Testing the pair occupations of five fermion modes

Let pᵢ = ⟨nᵢ⟩ and pᵢⱼ = ⟨nᵢnⱼ⟩, in percent. Does any state, with any mixture of particle numbers, have these values?
  (a) p₁ = 34, p₂ = 28, p₃ = 32, p₄ = 44, p₅ = 60, p₁₂ = 6, p₁₃ = 4, p₁₄ = 12, p₁₅ = 30, p₂₃ = 8, p₂₄ = 6, p₂₅ = 22, p₃₄ = 8, p₃₅ = 26, p₄₅ = 30
  (b) p₁ = 50, p₂ = 40, p₃ = 25, p₄ = 65, p₅ = 60, p₁₂ = 20, p₁₃ = 5, p₁₄ = 30, p₁₅ = 10, p₂₃ = 5, p₂₄ = 20, p₂₅ = 25, p₃₄ = 15, p₃₅ = 20, p₄₅ = 25
  (c) p₁ = 46, p₂ = 28, p₃ = 38, p₄ = 74, p₅ = 78, p₁₂ = 0, p₁₃ = 28, p₁₄ = 32, p₁₅ = 46, p₂₃ = 0, p₂₄ = 16, p₂₅ = 16, p₃₄ = 24, p₃₅ = 28, p₄₅ = 64
  (d) p₁ = 55, p₂ = 65, p₃ = 80, p₄ = 20, p₅ = 30, p₁₂ = 30, p₁₃ = 35, p₁₄ = 20, p₁₅ = 20, p₂₃ = 55, p₂₄ = 20, p₂₅ = 10, p₃₄ = 10, p₃₅ = 10, p₄₅ = 10

(a) A two-body density matrix must obey the N-representability conditions D, G and Q. Their diagonal parts say that a pair's four outcomes have nonnegative probabilities, pᵢⱼ, pᵢ − pᵢⱼ, pⱼ − pᵢⱼ and 100 − pᵢ − pⱼ + pᵢⱼ:
modes | both | first only | second only | neither
1 2 | 6 | 28 | 22 | 44
1 3 | 4 | 30 | 28 | 38
1 4 | 12 | 22 | 32 | 34
1 5 | 30 | 4 | 30 | 36
2 3 | 8 | 20 | 24 | 48
2 4 | 6 | 22 | 38 | 34
2 5 | 22 | 6 | 38 | 34
3 4 | 8 | 24 | 36 | 32
3 5 | 26 | 6 | 34 | 34
4 5 | 30 | 14 | 30 | 26
For three modes, the unknown ⟨nᵢnⱼnₖ⟩ cancels between opposite outcomes. All three agree with probability 100 − pᵢ − pⱼ − pₖ + pᵢⱼ + pᵢₖ + pⱼₖ (the T1 condition), and i alone differs with pᵢ − pᵢⱼ − pᵢₖ + pⱼₖ (T2):
modes | agree | each alone differs
1 2 3 | 24 | 32, 18, 26
1 2 4 | 18 | 22, 28, 32
1 2 5 | 36 | 20, 30, 14
1 3 4 | 14 | 26, 32, 28
1 3 5 | 34 | 26, 32, 8
1 4 5 | 34 | 22, 32, 12
2 3 4 | 18 | 22, 22, 38
2 3 5 | 36 | 24, 20, 20
2 4 5 | 26 | 30, 30, 14
3 4 5 | 28 | 28, 32, 12

All pass. But X = n₁ + n₂ + n₃ + n₄ − n₅ is a whole number, so X(X − 1)/2 ≥ 0. As n² = n, its mean in percent would be
  p₅ + p₁₂ + p₁₃ + p₁₄ − p₁₅ + p₂₃ + p₂₄ − p₂₅ + p₃₄ − p₃₅ − p₄₅ = 60 + 6 + 4 + 12 − 30 + 8 + 6 − 22 + 8 − 26 − 30 = −4,
so no state has these values.

(b) For pairs:
modes | both | first only | second only | neither
1 2 | 20 | 30 | 20 | 30
1 3 | 5 | 45 | 20 | 30
1 4 | 30 | 20 | 35 | 15
1 5 | 10 | 40 | 50 | 0
2 3 | 5 | 35 | 20 | 40
2 4 | 20 | 20 | 45 | 15
2 5 | 25 | 15 | 35 | 25
3 4 | 15 | 10 | 50 | 25
3 5 | 20 | 5 | 40 | 35
4 5 | 25 | 40 | 35 | 0
For triples:
modes | agree | each alone differs
1 2 3 | 15 | 30, 20, 35
1 2 4 | 15 | 20, 30, 35
1 2 5 | 5 | 45, 5, 45
1 3 4 | 10 | 30, 35, 25
1 3 5 | 0 | 55, 10, 35
1 4 5 | −10 | 35, 20, 55
2 3 4 | 10 | 30, 25, 35
2 3 5 | 25 | 30, 25, 20
2 4 5 | 5 | 20, 45, 30
3 4 5 | 10 | 15, 45, 30

The negative entry for modes 1, 4 and 5 rules them out. In another form, X = n₁ + n₄ + n₅ − 1 is a whole number, so X(X − 1)/2 ≥ 0. Its mean in percent would be
  100 − p₁ − p₄ − p₅ + p₁₄ + p₁₅ + p₄₅ = 100 − 50 − 65 − 60 + 30 + 10 + 25 = −10,
so no state has these values.

(c) For pairs:
modes | both | first only | second only | neither
1 2 | 0 | 46 | 28 | 26
1 3 | 28 | 18 | 10 | 44
1 4 | 32 | 14 | 42 | 12
1 5 | 46 | 0 | 32 | 22
2 3 | 0 | 28 | 38 | 34
2 4 | 16 | 12 | 58 | 14
2 5 | 16 | 12 | 62 | 10
3 4 | 24 | 14 | 50 | 12
3 5 | 28 | 10 | 50 | 12
4 5 | 64 | 10 | 14 | 12
For triples:
modes | agree | each alone differs
1 2 3 | 16 | 18, 56, 10
1 2 4 | 0 | 30, 44, 26
1 2 5 | 10 | 16, 58, 16
1 3 4 | 26 | 10, 18, 46
1 3 5 | 40 | 0, 28, 32
1 4 5 | 44 | 32, 24, 0
2 3 4 | 0 | 36, 30, 34
2 3 5 | 0 | 40, 26, 34
2 4 5 | 16 | 60, 10, 14
3 4 5 | 26 | 50, 14, 10

All pass, and a mixture of occupations has these values: 16% 00011, 10% 00110, 12% 01000, 16% 01011, 18% 10011, 14% 10101, 14% 10111.

(d) For pairs:
modes | both | first only | second only | neither
1 2 | 30 | 25 | 35 | 10
1 3 | 35 | 20 | 45 | 0
1 4 | 20 | 35 | 0 | 45
1 5 | 20 | 35 | 10 | 35
2 3 | 55 | 10 | 25 | 10
2 4 | 20 | 45 | 0 | 35
2 5 | 10 | 55 | 20 | 15
3 4 | 10 | 70 | 10 | 10
3 5 | 10 | 70 | 20 | 0
4 5 | 10 | 10 | 20 | 60
For triples:
modes | agree | each alone differs
1 2 3 | 20 | 45, 15, 20
1 2 4 | 30 | 25, 35, 10
1 2 5 | 10 | 15, 45, 30
1 3 4 | 10 | 10, 55, 25
1 3 5 | 0 | 10, 55, 35
1 4 5 | 45 | 25, 10, 20
2 3 4 | 20 | 0, 35, 45
2 3 5 | 0 | 10, 25, 65
2 4 5 | 25 | 45, 0, 30
3 4 5 | 0 | 70, 10, 20

All pass, and a mixture of occupations has these values: 10% 00101, 35% 01100, 10% 10001, 15% 10100, 10% 11011, 10% 11100, 10% 11110.